The ground-state spin of Mn₁₂ as a sawtooth ring of 6 triangles

All 12 sites are Mn³⁺ (s = 2). H = Σ J Sᵢ·Sⱼ over 18 bonds (model values, cm⁻¹):
J = 10 on 1–3, 1–11, 3–5, 5–7, 7–9, 9–11
J = 4 on 1–2, 1–12, 2–3, 3–4, 4–5, 5–6, 6–7, 7–8, 8–9, 9–10, 10–11, 11–12
Without diagonalizing, which total spin from 0 to 24 has the least energy E(S)? M is the total Sᶻ.

Bounds are rounded outwards (lower ones down, upper ones up). Differences and the percentage come from the printed bounds.

Lieb–Mattis fails on the loop 1–2–3–1, with its 3 antiferromagnetic bonds. A best collinear state turns 3, 7, 11 down and frustrates 1–2, 1–12, 4–5, 5–6, 8–9, 9–10, for an energy −432 + 2×96 = −240 and |M| = 12. Others tie with it at |M| = 0, 4 and 8.

S(A) sums the spins on the sites A, and a ⊗ b → c gives the sizes of two spins and of their sum. In a coupled state Sᵢ acts as gᵢS(A) (projection theorem), with g = 1 at first. Joining A to B adds the energy K times the product S(A)·S(B), where K = Σ J gᵢgⱼ over the bonds between them:
  Align S(1,5,9) to 6: g = 1/3.
  Align S(2,4,6,8,10,12) to 12: g = 1/6.
  Align S(3,7,11) to 6: g = 1/3.
  S(1,5,9) with S(3,7,11), 6 ⊗ 6 → 2: product (6 − 42 − 42)/2 = −39, K = 6×10×(1/3)×(1/3) = 20/3, energy −260; g scales by 1/2 and 1/2.
  S(1,3,5,7,9,11) with S(2,4,6,8,10,12), 2 ⊗ 12 → 10: product (110 − 6 − 156)/2 = −26, K = 12×4×(1/6)×(1/6) = 4/3, energy −104/3.
So min E ≤ −260 − 104/3 = −884/3, with S = 10. A matrix-product state certifies E(3) ≤ −310. Any sector with a lower bound above that is out.

Split H − 24M into solvable pieces, whose minima add up to a lower bound. M′ is a piece's own M:
  3 S₁·S(3,11) is least at 2 ⊗ 4 → 2: 3×(−10) = −30; likewise S₃·S(1,5), S₅·S(3,7), S₇·S(5,9), S₉·S(7,11) and S₁₁·S(1,9)
  2 S(1,2,3)² − 12M′ is least at spin 2: 2×6 − 12×2 = −12; likewise S(1,11,12)², S(3,4,5)², S(5,6,7)², S(7,8,9)² and S(9,10,11)²
Bonds in several pieces get their full J: 4 + 2×3 = 10 on 1–3 (and bonds equivalent by symmetry). The pieces' fields total 2×12 = 24 on 1, 3, 5, 7, 9, 11; 12 on 2, 4, 6, 8, 10, 12. The field missing on single spins costs at most 6×12×2 = 144. Subtract the squares' s(s+1) terms, 216. The sum is −6×30 − 6×12 − 144 − 216 = −612, so at M = S, E(S) ≥ −612 + 24S. That reaches −310 at S ≈ 12.58, and excludes S ≥ 13.

A moment bound minimizes ⟨H⟩ requiring only ⟨O†O⟩ ≥ 0 for spin polynomials O of a given degree (at degree 3, scalars and vectors on connected sites), and that S² acts as S(S+1) in the moments used. Optimality adds two facts about a sector's lowest state: ⟨[H, Sᵢ·Sⱼ×Sₖ]⟩ = 0, and ⟨[O, [H, O]]⟩ ≥ 0 for O = Σ c Sᵢ·Sⱼ. Certified bounds on E(S) (costs are for S = 3), with a dash where one wasn't run:
S | multiplets | degree 1 (9 moments, <0.1 s) ≥ | degree 2 (223, 0.2 s) ≥ | + optimality (223, 0.4 s) ≥ | + degree 3 (821, 1 s) ≥ | trial ≤
0 | 383,251 | −388.81 | −320.10 | −319.15 | −314.65 | −309.50
1 | 1,106,886 | −388.81 | −320.13 | −319.21 | −314.69 | −309.64
2 | 1,709,566 | −388.81 | −320.08 | −319.24 | −314.72 | −309.95
3 | 2,134,286 | −388.81 | −319.96 | −319.19 | −314.70 | −310.00
4 | 2,353,626 | −388.81 | −319.78 | −319.07 | −314.64 | −309.82
5 | 2,371,666 | −388.81 | −319.44 | −318.83 | −314.51 | −309.50
6 | 2,219,426 | −388.81 | −318.98 | −318.40 | −314.32 | −309.00
7 | 1,945,581 | −388.81 | −318.42 | −317.78 | – | −308.55
8 | 1,605,251 | −388.81 | −317.69 | −316.99 | – | −308.52
9 | 1,249,666 | −388.81 | −316.73 | −315.95 | – | −308.70
10 | 918,786 | −388.81 | −315.04 | −314.07 | – | −309.41
11 | 637,846 | −388.81 | −309.10 | – | – | –
12 | 417,626 | −387.02 | −296.62 | – | – | –
The spins not listed are already excluded.

Degree 1 removes none; degree 2 removes S = 11 and 12; optimality removes none; degree 3 removes none. E(3) is enclosed to 4.7 cm⁻¹ (1.5% of 310). The bounds don't decide among S = 0 to 10. The trial energy for S = 2 is 0.05 cm⁻¹ above that for 3, and E(2) is enclosed to 4.77.

Uncertified mean ⟨Sᶻᵢ⟩ at M = S = 3 in the last relaxation (trial state in brackets): −0.10 (−0.11) on {1,3,5,7,9,11}, 0.60 (0.61) on {2,4,6,8,10,12}.